The lowest σ level of NBe¹⁰⁺ at R = 0.11, by local energies

In atomic units and in the 3D continuum, one electron has h = −∇²/2 − 7/r₁ − 4/r₂, with the two centres fixed 0.11 apart. Bound its lowest energy E.

Final and intermediate bounds are rounded outwards (lower ones down, upper ones up), with their coefficients and those of P rounded in the safe direction. Gaps come from the printed bounds.

1. The united atom. Giving the centres 7/11 and 4/11 of the kinetic energy makes h an average of two atoms of charge 11: E ≥ −11²/2 = −60.5.

2. Separation. Put ξ = (r₁ + r₂)/0.11, η = (r₂ − r₁)/0.11, x = (1 − η)/2 and ψ = (ξ + c)^σ·e^(βη − pξ)P(x), with σ = 1.21/(2p) − 1. Then hψ/ψ + 2p²/0.11² = (GP/P − f)/(2r₁r₂), where y = 1/(ξ + c),
f = σ[2pc + σ + 1 − 2(p(c² − 1) + cσ)y + (σ − 1)(c² − 1)y²] and GP = x(1 − x)(4(p² − β²)P + 4βP′ − P″) + (1 − 2x)((2β − 0.33)P − P′).
By Barta's inequality, P > 0 and GP ≥ P·max f prove that h is at least −2p²/R², with R the distance between the centres. P comes from the power series, and a polynomial is nonnegative on [0, 1] if its coefficients' running sums are.
At p = 0.564, σ = 1.21/1.128 − 1 ≈ 0.072695, and c = 0.96 gives f ≤ 0.1567 − 0.0037y + 0.0053y² ≤ 0.1567 for 0 < y ≤ 1/1.96.
With β = 0.2, P = 1 − 0.09x + 0.18x² has GP − 0.1567P = 0.0033 + 0.008187x + 0.22449544x² − 0.01285632x³ − 0.20022912x⁴, with running sums 0.0033, 0.011487, 0.23598244, 0.22312612, 0.022897.
So E ≥ −2·0.564²/0.11² ≥ −52.578.
At p = 0.559, σ = 1.21/1.118 − 1 ≈ 0.082290, and c = 0.95 gives f ≤ 0.1765 − 0.0038y + 0.0074y² ≤ 0.1765 for 0 < y ≤ 1/1.95.
With β = 0.2, P = 1 − 0.107x + 0.165x² + 0.014x³ has GP − 0.1765P = 0.0005 + 0.0017195x + 0.004461632x² + 0.209468328x³ − 0.200138524x⁴ − 0.015258936x⁵, with running sums 0.0005, 0.0022195, 0.006681132, 0.21614946, 0.016010936, 0.000752.
So E ≥ −2·0.559²/0.11² ≥ −51.650.
At p = 0.5571, σ = 1.21/1.1142 − 1 ≈ 0.085981, and c = 0.947 gives f ≤ 0.18410 − 0.00411y + 0.00811y² ≤ 0.18413 for 0 < y ≤ 1/1.947.
With β = 0.2, P = 1 − 0.1142x + 0.1586x² + 0.01x³ + 0.0101x⁴ has GP − 0.18413P = 0.00007 + 0.000315286x − 0.000335293288x² + 0.000311979392x³ + 0.047065059296x⁴ − 0.033625855836x⁵ − 0.010922560564x⁶, with running sums 0.00007, 0.000385286, 0.000049992712, 0.000361972104, 0.0474270314, 0.013801175564, 0.002878615.
So E ≥ −2·0.5571²/0.11² ≥ −51.300.
At p = 0.5568, σ = 1.21/1.1136 − 1 ≈ 0.086566, and c = 0.947 gives f ≤ 0.18536 − 0.00424y + 0.00816y² ≤ 0.18536 for 0 < y ≤ 1/1.947.
With β = 0.2, P = 1 − 0.1154x + 0.1575x² + 0.0092x³ + 0.0095x⁴ + 0.0014x⁵ + 0.0004x⁶ has GP − 0.18536P = 0.00004 + 0.000297504x − 0.000242272384x² + 0.000129331584x³ + 0.000756514432x⁴ + 0.001632527488x⁵ + 0.004129005824x⁶ − 0.00305610496x⁷ − 0.000432041984x⁸, with running sums 0.00004, 0.000337504, 0.000095231616, 0.0002245632, 0.000981077632, 0.00261360512, 0.006742610944, 0.003686505984, 0.003254464.
So E ≥ −2·0.5568²/0.11² ≥ −51.245.

3. A trial state. Take e^(−0.53ξ)Y with Y = 1 + 0.18η + 0.06η². The volume element is (ξ² − η²)dξ dη. So for charges Z₁ and Z₂ and a decay rate w in ξ, ⟨h⟩ = 2⟨w²(ξ² − 1) + (1 − η²)Y′²/Y² − R(Z₁ + Z₂)ξ − R(Z₁ − Z₂)η⟩/(R²⟨ξ² − η²⟩), with separate averages over ξ and η. The weight e^(−1.06ξ) on ξ > 1 gives ⟨ξ⟩ = 103/53 and ⟨ξ²⟩ = 13109/2809. Also
Y² = 1 + 0.36η + 0.1524η² + 0.0216η³ + 0.0036η⁴ and (1 − η²)Y′² = 0.0324 + 0.0432η − 0.018η² − 0.0432η³ − 0.0144η⁴.
The weight Y² has mean 1.05152 on |η| < 1, and gives ⟨η⟩ = 777/6572, ⟨η²⟩ = 23909/69006 and ⟨(1 − η²)Y′²/Y²⟩ = 147/6572. So
⟨h⟩ ≈ 2(0.53²·3.66679 + 0.0223676 − 1.21·1.94340 − 0.33·0.118229)/(0.11²(4.66679 − 0.346477)), and ⟨h⟩ ≤ −51.196.

Result: −51.245 ≤ E ≤ −51.196. Relative to the trial state's total binding, 51.196, the gaps are 18.2% (united atom), 2.7% (P of degree 2), 0.89% (P of degree 3), 0.20% (P of degree 4) and 0.096% (P of degree 6). Numerical separation gives −51.207 (uncertified), 0.038 above the lower bound and 0.011 below the upper. At p = 0.5568, the best functions of ξ and η would have max f ≈ 0.184971 and min GP/P ≈ 0.185939 (uncertified), where the proof has 0.18536 for both.
With the centres' own energy 28/0.11, the total lies between 203.300 and 203.350, at least 227.8 above the separated limit −49/2.